Keeping one direction of a positive remainder for a quartic double well

A particle on the line has H = −d²/dx² + V with V = x⁴ − x³/4 − x²/4 (ħ²/2m = 1). E₀ is its lowest energy. Compare V with a solvable potential, then improve that bound by the Cauchy–Schwarz inequality.

Bounds are rounded outwards (lower ones down, upper ones up). Percentages come from the rounded numbers as printed.

With the harmonic potential V₀ = 9x²/4, H₀ has levels eₙ = (3/2)(2n + 1). It has φ = e^(−3x²/4) at energy e₀ = 3/2 and a gap Δ = 3 above it. The remainder P = V − V₀ + 2 is nonnegative,
  V − V₀ + 2 = x⁴ − x³/4 − 5x²/2 + 2 = (x² − x/8 − 4/3)² + (1/8)(x − 4/3)² + 5x²/192 ≥ 0
and dropping it gives E₀ ≥ 3/2 − 2 = −1/2.

Keep instead P ≥ |Pφ⟩⟨Pφ|/⟨P⟩ and H₀ ≥ e₀ + Δ(1 − |φ⟩⟨φ|). Their sum exceeds e₀ by at least the lower eigenvalue δ of a 2 × 2 matrix on the span of φ and Pφ, with trace Δ + ⟨P²⟩/⟨P⟩ and determinant Δ⟨P⟩. Averaging over the normalized φ², x is Gaussian with mean 0 and variance 1/3, so ⟨x²⟩ = 1/3, ⟨x³⟩ = 0, ⟨x⁴⟩ = 1/3, ⟨x⁵⟩ = 0, ⟨x⁶⟩ = 5/9, ⟨x⁷⟩ = 0 and ⟨x⁸⟩ = 35/27. Then
  ⟨P⟩ = ⟨x⁴ − x³/4 − 5x²/2 + 2⟩ = 1/3 − 5/6 + 2 = 3/2
  ⟨P²⟩ = ⟨x⁸ − x⁷/2 − 79x⁶/16 + 5x⁵/4 + 41x⁴/4 − x³ − 10x² + 4⟩ = 35/27 − 395/144 + 41/12 − 10/3 + 4 = 1139/432
  trace = 3 + (1139/432)/(3/2) = 3083/648 and determinant = 9/2
so E₀ ≥ −1/2 + δ = −1/2 + 3083/1296 − √((3083/1296)² − 9/2) > 0.802. From above, φ itself gives E₀ ≤ −1/2 + 3/2 = 1.

So 0.802 ≤ E₀ ≤ 1.000, a gap of 20% of the zero-point energy (0.990). Numerically (uncertified) E₀ ≈ 0.9575. On the same scale the lower bounds −0.500 and 0.802 miss it by 147% and 16%, and the upper by 4.3%. The projection recovers 89% of what dropping P lost.